Mean inverse distances in the exact ground state of masses 2, 1 and ∞ and charges −3/4, −1 and 20

In the 3D continuum (ħ = 1), three particles with masses 2, 1 and ∞ and charges −3/4, −1 and 20 have
H = p₁²/4 + p₂²/2 + 3/(4r₁₂) − 15/r₁₃ − 20/r₂₃.
E is the bottom of the spectrum, with particle 3 fixed. Bound ⟨1/r₁₂⟩ and ⟨1/r₂₃⟩ in the ground state.

Final and intermediate bounds are rounded outwards (lower ones down, upper ones up), with their coefficients rounded in the safe direction and ⟨r₁₂⟩ up. Percentages come from the printed numbers.

1. A trial state. Any state's mean energy bounds E from above. Put r₁₂ = x + y, r₁₃ = x + z, r₂₃ = y + z, with volume r₁₂r₁₃r₂₃ dx dy dz. For the weight exp(−αx − βy − γz), let Π = αβγ. In units of 1/Π³, the overlap (the integral of 1) is 2(α + β + γ)(αβ + αγ + βγ) − 4Π, and the integral of 1/r₁₂ is 2α²β² + (α + β + γ)Π. By parts, ψ = e^(−F) has ⟨p²⟩ = ⟨∇²F⟩/2. Take ψ = exp(−3r₁₃/2 − r₂₃).
ψ² has (α, β, γ) = (3, 2, 5), Π = 30 and overlap 2·10·31 − 4·30 = 500. 1/r₁₂ gives 2·6² + 300 = 372, 1/r₁₃ gives 2·15² + 300 = 750 and 1/r₂₃ gives 2·10² + 300 = 500.
Then p₁² gives (3/2)·750 = 1125 and p₂² gives 500. The kinetic energy is (1/4)·1125 + (1/2)·500 = 2125/4 and the net attraction is −(3/4)·372 + 15·750 + 20·500 = 20971.
Multiplying the exponents by λ gives ⟨H⟩ ≤ 1.0625λ² − 41.942λ. At λ ≈ 19.74, E ≤ −41.942²/(4·1.0625) ≤ −413.91. That's below the threshold −225, so a ground state exists.

2. Bazley's bound. Without 3/(4r₁₂) the ground state is exp(−30r₁₃ − 20r₂₃), at −225 − 200 = −425, and the next level is 150 higher. The bare ground state has ⟨r₁₂⟩ = 3/60 + 3/40 − (3·30² + 7·30·20 + 3·20²)/(2·50³) = 0.0926, so by Cauchy–Schwarz 3/(4r₁₂) is at least (3/4)/0.0926 times its projector. That lifts this one state and leaves the next level where it is.
E ≥ −425 + min((3/4)/0.0926, 150) ≥ −416.91.

3. Varying the repulsion. The ground state is a trial state for H + s/r₁₂, so a lower bound L on that gives s⟨1/r₁₂⟩ ≥ L + 413.91.
s = −0.75: L = −425, so ⟨1/r₁₂⟩ ≤ 14.8.
s = −0.375: L = −425 + min((3/8)/0.0926, 150) ≥ −420.96, so ⟨1/r₁₂⟩ ≤ 18.8.
s = 6.15: L = −425 + min(6.9/0.0926, 150) ≥ −350.49, so ⟨1/r₁₂⟩ ≥ 10.3.
s = 12.25: L = −425 + min(13/0.0926, 150) ≥ −284.62, so ⟨1/r₁₂⟩ ≥ 10.5.
s = 19.25: L = −425 + min(20/0.0926, 150) = −275, so ⟨1/r₁₂⟩ ≥ 7.21.

4. Varying particle 2's attraction. The same works for H + s/r₂₃. For 1s exponents a and b, ⟨r₁₂⟩ = 3/(2a) + 3/(2b) − (3a² + 7ab + 3b²)/(2(a + b)³).
s = −5: the exponent becomes 25 and ⟨r₁₂⟩ ≤ 0.08048; L = −225 − 25²/2 + min((3/4)/0.08048, 168.75) ≥ −528.19, so ⟨1/r₂₃⟩ ≤ 22.9.
s = −2: the exponent becomes 22 and ⟨r₁₂⟩ ≤ 0.08699; L = −225 − 22²/2 + min((3/4)/0.08699, 168.75) ≥ −458.38, so ⟨1/r₂₃⟩ ≤ 22.3.
s = 2: the exponent becomes 18 and ⟨r₁₂⟩ ≤ 0.09965; L = −225 − 18²/2 + min((3/4)/0.09965, 121.5) ≥ −379.48, so ⟨1/r₂₃⟩ ≥ 17.2.
s = 5: the exponent becomes 15 and ⟨r₁₂⟩ ≤ 0.1142; L = −225 − 15²/2 + min((3/4)/0.1142, 84.375) ≥ −330.94, so ⟨1/r₂₃⟩ ≥ 16.5.

5. The virial theorem. The kinetic energy is T = −E ≥ 413.91, and dilating the bare bound −425 limits the attraction to 2√(425T). The repulsion is the attraction less 2T, and that limit falls for T > 425/4, so ⟨1/r₁₂⟩ ≤ 2(√(425·413.91) − 413.91)/(3/4) ≤ 14.7.

Result: 10.5 ≤ ⟨1/r₁₂⟩ ≤ 14.7 and 17.2 ≤ ⟨1/r₂₃⟩ ≤ 22.3. The trial state has 14.7 and 19.7, and the widths are 28.6% and 25.9% of those, against 0.72% for the energy. A large basis gives 14.6 and 19.6 (uncertified).

Second case. Three particles with masses 2, 1 and ∞ and charges −3/2, −1 and 20 have
H = p₁²/4 + p₂²/2 + 3/(2r₁₂) − 30/r₁₃ − 20/r₂₃.

1. A trial state. Take ψ = exp(−13r₁₃/2 − 2r₂₃).
ψ² has (α, β, γ) = (13, 4, 17), Π = 884 and overlap 2·34·341 − 4·884 = 19652. 1/r₁₂ gives 2·52² + 30056 = 35464, 1/r₁₃ gives 2·221² + 30056 = 127738 and 1/r₂₃ gives 2·68² + 30056 = 39304.
Then p₁² gives (13/2)·127738 = 830297 and p₂² gives 2·39304 = 78608. The kinetic energy is (1/4)·830297 + (1/2)·78608 = 987513/4 and the net attraction is −(3/2)·35464 + 30·127738 + 20·39304 = 4565024.
Multiplying the exponents by λ gives ⟨H⟩ ≤ 12.5625λ² − 232.2930λ. At λ ≈ 9.245, E ≤ −232.2930²/(4·12.5625) ≤ −1073.83. That's below the threshold −900, so a ground state exists.

2. Bazley's bound. Without 3/(2r₁₂) the ground state is exp(−60r₁₃ − 20r₂₃), at −900 − 200 = −1100, and the next level is 150 higher. The bare ground state has ⟨r₁₂⟩ = 3/120 + 3/40 − (3·60² + 7·60·20 + 3·20²)/(2·80³) = 41/512, so by Cauchy–Schwarz 3/(2r₁₂) is at least (3/2)/(41/512) times its projector.
E ≥ −1100 + min((3/2)/(41/512), 150) = −44332/41 ≥ −1081.27.

3. Varying the repulsion. The ground state is a trial state for H + s/r₁₂, so a lower bound L on that gives s⟨1/r₁₂⟩ ≥ L + 1073.83.
s = −1.5: L = −1100, so ⟨1/r₁₂⟩ ≤ 17.5.
s = −0.75: L = −1100 + min((3/4)/0.08008, 150) ≥ −1090.64, so ⟨1/r₁₂⟩ ≤ 22.5.
s = 5.3: L = −1100 + min(6.8/0.08008, 150) ≥ −1015.09, so ⟨1/r₁₂⟩ ≥ 11.0.
s = 10.5: L = −1100 + min(12/0.08008, 150) ≥ −950.15, so ⟨1/r₁₂⟩ ≥ 11.7.
s = 16.5: L = −1100 + min(18/0.08008, 150) = −950, so ⟨1/r₁₂⟩ ≥ 7.50.

4. Varying particle 2's attraction. The same works for H + s/r₂₃.
s = −8: the exponent becomes 28 and ⟨r₁₂⟩ ≤ 0.06030; L = −900 − 28²/2 + min((3/2)/0.06030, 294) ≥ −1267.13, so ⟨1/r₂₃⟩ ≤ 24.2.
s = −4: the exponent becomes 24 and ⟨r₁₂⟩ ≤ 0.06843; L = −900 − 24²/2 + min((3/2)/0.06843, 216) ≥ −1166.08, so ⟨1/r₂₃⟩ ≤ 23.1.
s = 4: the exponent becomes 16 and ⟨r₁₂⟩ ≤ 0.09792; L = −900 − 16²/2 + min((3/2)/0.09792, 96) ≥ −1012.69, so ⟨1/r₂₃⟩ ≥ 15.2.
s = 8: the exponent becomes 12 and ⟨r₁₂⟩ ≤ 0.1283; L = −900 − 12²/2 + min((3/2)/0.1283, 54) ≥ −960.31, so ⟨1/r₂₃⟩ ≥ 14.1.

5. The virial theorem. The kinetic energy is T = −E ≥ 1073.83, and dilating the bare bound −1100 limits the attraction to 2√(1100T). The repulsion is the attraction less 2T, and that limit falls for T > 275, so ⟨1/r₁₂⟩ ≤ 2(√(1100·1073.83) − 1073.83)/(3/2) ≤ 17.4.

Result: 11.7 ≤ ⟨1/r₁₂⟩ ≤ 17.4 and 15.2 ≤ ⟨1/r₂₃⟩ ≤ 23.1. The trial state has 16.7 and 18.5, and the widths are 34.1% and 42.7% of those, against 0.69% for the energy. A large basis gives 16.9 and 18.9 (uncertified).

Third case. Three particles with masses 2, 1 and ∞ and charges −2, −1 and 20 have
H = p₁²/4 + p₂²/2 + 2/r₁₂ − 40/r₁₃ − 20/r₂₃.

1. A trial state. Take ψ = exp(−9r₁₃/2 − r₂₃).
ψ² has (α, β, γ) = (9, 2, 11), Π = 198 and overlap 2·22·139 − 4·198 = 5324. 1/r₁₂ gives 2·18² + 4356 = 5004, 1/r₁₃ gives 2·99² + 4356 = 23958 and 1/r₂₃ gives 2·22² + 4356 = 5324.
Then p₁² gives (9/2)·23958 = 107811 and p₂² gives 5324. The kinetic energy is (1/4)·107811 + (1/2)·5324 = 118459/4 and the net attraction is −2·5004 + 40·23958 + 20·5324 = 1054792.
Multiplying the exponents by λ gives ⟨H⟩ ≤ 5.5625λ² − 198.1202λ. At λ ≈ 17.81, E ≤ −198.1202²/(4·5.5625) ≤ −1764.11. That's below the threshold −1600, so a ground state exists.

2. Bazley's bound. Without 2/r₁₂ the ground state is exp(−80r₁₃ − 20r₂₃), at −1600 − 200 = −1800, and the next level is 150 higher. The bare ground state has ⟨r₁₂⟩ = 3/160 + 3/40 − (3·80² + 7·80·20 + 3·20²)/(2·100³) = 0.07795, so by Cauchy–Schwarz 2/r₁₂ is at least 2/0.07795 times its projector.
E ≥ −1800 + min(2/0.07795, 150) ≥ −1774.35.

3. Varying the repulsion. The ground state is a trial state for H + s/r₁₂, so a lower bound L on that gives s⟨1/r₁₂⟩ ≥ L + 1764.11.
s = −2: L = −1800, so ⟨1/r₁₂⟩ ≤ 18.0.
s = −1: L = −1800 + min(1/0.07795, 150) ≥ −1787.18, so ⟨1/r₁₂⟩ ≤ 23.1.
s = 4.5: L = −1800 + min(6.5/0.07795, 150) ≥ −1716.62, so ⟨1/r₁₂⟩ ≥ 10.5.
s = 9: L = −1800 + min(11/0.07795, 150) ≥ −1658.89, so ⟨1/r₁₂⟩ ≥ 11.6.
s = 14: L = −1800 + min(16/0.07795, 150) = −1650, so ⟨1/r₁₂⟩ ≥ 8.15.

4. Varying particle 2's attraction. The same works for H + s/r₂₃.
s = −9: the exponent becomes 29 and ⟨r₁₂⟩ ≤ 0.05582; L = −1600 − 29²/2 + min(2/0.05582, 315.375) ≥ −1984.68, so ⟨1/r₂₃⟩ ≤ 24.6.
s = −5: the exponent becomes 25 and ⟨r₁₂⟩ ≤ 0.06361; L = −1600 − 25²/2 + min(2/0.06361, 234.375) ≥ −1881.06, so ⟨1/r₂₃⟩ ≤ 23.4.
s = 5: the exponent becomes 15 and ⟨r₁₂⟩ ≤ 0.1023; L = −1600 − 15²/2 + min(2/0.1023, 84.375) ≥ −1692.95, so ⟨1/r₂₃⟩ ≥ 14.2.
s = 9: the exponent becomes 11 and ⟨r₁₂⟩ ≤ 0.1381; L = −1600 − 11²/2 + min(2/0.1381, 45.375) ≥ −1646.02, so ⟨1/r₂₃⟩ ≥ 13.1.

5. The virial theorem. The kinetic energy is T = −E ≥ 1764.11, and dilating the bare bound −1800 limits the attraction to 2√(1800T). The repulsion is the attraction less 2T, and that limit falls for T > 450, so ⟨1/r₁₂⟩ ≤ 2(√(1800·1764.11) − 1764.11)/2 ≤ 17.9.

Result: 11.6 ≤ ⟨1/r₁₂⟩ ≤ 17.9 and 14.2 ≤ ⟨1/r₂₃⟩ ≤ 23.4. The trial state has 16.7 and 17.8, and the widths are 37.7% and 51.7% of those, against 0.58% for the energy. A large basis gives 17.1 and 18.3 (uncertified).